He⁺ in a spherical cavity with a screening cloud: hypervirial bounds

In atomic units, H = −½∇² − 2/r + 1 − (4/27)r² acts in the 3D continuum region r < 1.5, with ψ = 0 at r = 1.5. The terms after the first two are the potential of a uniform cloud of charge −1 that fills the ball. Use moments of the density to locate E, the second level with ℓ = 0, and its force on the wall at r = R = 1.5, meaning −∂E/∂R at fixed potential. Levels are counted within that sector.

Bounds, including intermediate ones, are rounded outwards (lower ones down, upper ones up). Gaps come from the printed numbers.

With r = 1.5x and e = 4.5E, u = r × (radial function) obeys −u″ + Qu = eu, where Q = −6/x + 9/2 − (3/2)x². Let ∫u² dx = 1 and w = u′(1)². For g(0) = 0, the commutator with g∂ + ∂g gives ⟨Dg⟩ = g(1)w, where Dg = ½g‴ + 2(e − Q)g′ − Q′g. So
  g = x: w = 2e + 6⟨1/x⟩ − 9 + 6⟨x²⟩
  g = x²: w = 4e⟨x⟩ + 18 − 18⟨x⟩ + 9⟨x³⟩
  g = x³: w = 6e⟨x²⟩ + 3 + 30⟨x⟩ − 27⟨x²⟩ + 12⟨x⁴⟩
  g = x⁴: w = 8e⟨x³⟩ + 12⟨x⟩ + 42⟨x²⟩ − 36⟨x³⟩ + 15⟨x⁵⟩
  g = x⁵: w = 10e⟨x⁴⟩ + 30⟨x²⟩ + 54⟨x³⟩ − 45⟨x⁴⟩ + 18⟨x⁶⟩
  g = x⁶: w = 12e⟨x⁵⟩ + 60⟨x³⟩ + 66⟨x⁴⟩ − 54⟨x⁵⟩ + 21⟨x⁷⟩
  g = x⁷: w = 14e⟨x⁶⟩ + 105⟨x⁴⟩ + 78⟨x⁵⟩ − 63⟨x⁶⟩ + 24⟨x⁸⟩
  g = x⁸: w = 16e⟨x⁷⟩ + 168⟨x⁵⟩ + 90⟨x⁶⟩ − 72⟨x⁷⟩ + 27⟨x⁹⟩
If Dg > 0 inside and g(1) ≤ 0, the two sides have opposite signs, so no level has that e. Dg is linear in e, so checking two energies excludes all between. The windows below are placed knowing the levels, from local-energy bounds.

g = x − 85x² + 483x³ − 1077x⁴ + 1199x⁵ − 681x⁶ + 160x⁷ has g(1) = 0 and
  x·Dg = e(2x − 340x² + 2898x³ − 8616x⁴ + 11990x⁵ − 8172x⁶ + 2240x⁷) + 6 − 90x + 3096x² − 22299x³ + 61893x⁴ − 76305x⁵ + 33099x⁶ + 11502x⁷ − 14301x⁸ + 3840x⁹.
At e = 3 that is 6 − 84x + 2076x² − 13605x³ + 36045x⁴ − 40335x⁵ + 8583x⁶ + 18222x⁷ − 14301x⁸ + 3840x⁹, which stays above 0.19 on 0 < x < 1, coming closest near x = 0.41.
At e = 9 that is 6 − 72x + 36x² + 3783x³ − 15651x⁴ + 31605x⁵ − 40449x⁶ + 31662x⁷ − 14301x⁸ + 3840x⁹, which stays above 0.066 on 0 < x < 1, coming closest near x = 0.75.
This excludes 3 ≤ e ≤ 9.

g = 3x − 76x² + 359x³ − 647x⁴ + 502x⁵ − 141x⁶ has g(1) = 0 and
  x·Dg = e(6x − 304x² + 2154x³ − 5176x⁴ + 5020x⁵ − 1692x⁶) + 18 − 318x + 4374x² − 21789x³ + 41256x⁴ − 27588x⁵ − 2091x⁶ + 9036x⁷ − 2961x⁸.
At e = 12 that is 18 − 246x + 726x² + 4059x³ − 20856x⁴ + 32652x⁵ − 22395x⁶ + 9036x⁷ − 2961x⁸, which stays above 2.3 on 0 < x < 1, coming closest near x = 0.13.
At e = 14 that is 18 − 234x + 118x² + 8367x³ − 31208x⁴ + 42692x⁵ − 25779x⁶ + 9036x⁷ − 2961x⁸, which stays above 0.5 on 0 < x < 1, coming closest near x = 0.13.
This excludes 12 ≤ e ≤ 14.

g = −7x² + 46x³ − 715x⁵ + 2460x⁶ − 3896x⁷ + 3310x⁸ − 1463x⁹ + 265x¹⁰ has g(1) = 0 and
  x·Dg = e(−28x² + 276x³ − 7150x⁵ + 29520x⁶ − 54544x⁷ + 52960x⁸ − 26334x⁹ + 5300x¹⁰) + 12x + 1506x² − 22692x³ + 108927x⁴ − 213993x⁵ + 119352x⁶ + 161802x⁷ − 240486x⁸ + 55209x⁹ + 65520x¹⁰ − 43890x¹¹ + 8745x¹².
At e = 38 that is 12x + 442x² − 12204x³ + 108927x⁴ − 485693x⁵ + 1241112x⁶ − 1910870x⁷ + 1771994x⁸ − 945483x⁹ + 266920x¹⁰ − 43890x¹¹ + 8745x¹², which stays above 0.6x on 0 < x < 1, coming closest near x = 0.16.
At e = 43 that is 12x + 302x² − 10824x³ + 108927x⁴ − 521443x⁵ + 1388712x⁶ − 2183590x⁷ + 2036794x⁸ − 1077153x⁹ + 293420x¹⁰ − 43890x¹¹ + 8745x¹², which stays above 0.63x on 0 < x < 1, coming closest near x = 0.49.
This excludes 38 ≤ e ≤ 43.

Local-energy bounds show that the second level is the only one between e = 14 and 38, with the next Δ ≈ 47.2 higher. For each degree of g, linear programs extend chains of excluded windows inwards from those two values until the steps become small, each aimed part of the way to the known level and checked exactly. On what is left, any g with g(1) = 1 puts w between the extremes of Dg.
degree | new windows | e ≥ | e ≤ | gap/Δ | w ≥ | w ≤ | seconds
4 | 0 | 14 | 38 | 0.51 | – | – | 0.05
6 | 1 | 14 | 38 | 0.51 | 41 | 93 | 0.1
8 | 6 | 22 | 38 | 0.34 | 57 | 91 | 0.2
10 | 8 | 22.9 | 29.2 | 0.13 | 58 | 73 | 0.3
12 | 19 | 23.2 | 25.0 | 0.038 | 59.4 | 63.0 | 0.8
14 | 13 | 23.5 | 24.7 | 0.025 | 60.0 | 62.3 | 0.7
16 | 4 | 23.73 | 24.60 | 0.018 | 60.3 | 62.3 | 0.5
The best of these give 5.27 ≤ E ≤ 5.47, and the force w/(2R³) = w/6.75 lies between 8.93 and 9.23.

The eigenfunction has e ≈ 24.00, ⟨1/x⟩ ≈ 3.313, ⟨x⟩ ≈ 0.5222 and ⟨x²⟩ ≈ 0.3426 (uncertified), so the first relation reads w ≈ 48.00 + 19.88 − 9.00 + 2.06 ≈ 60.9.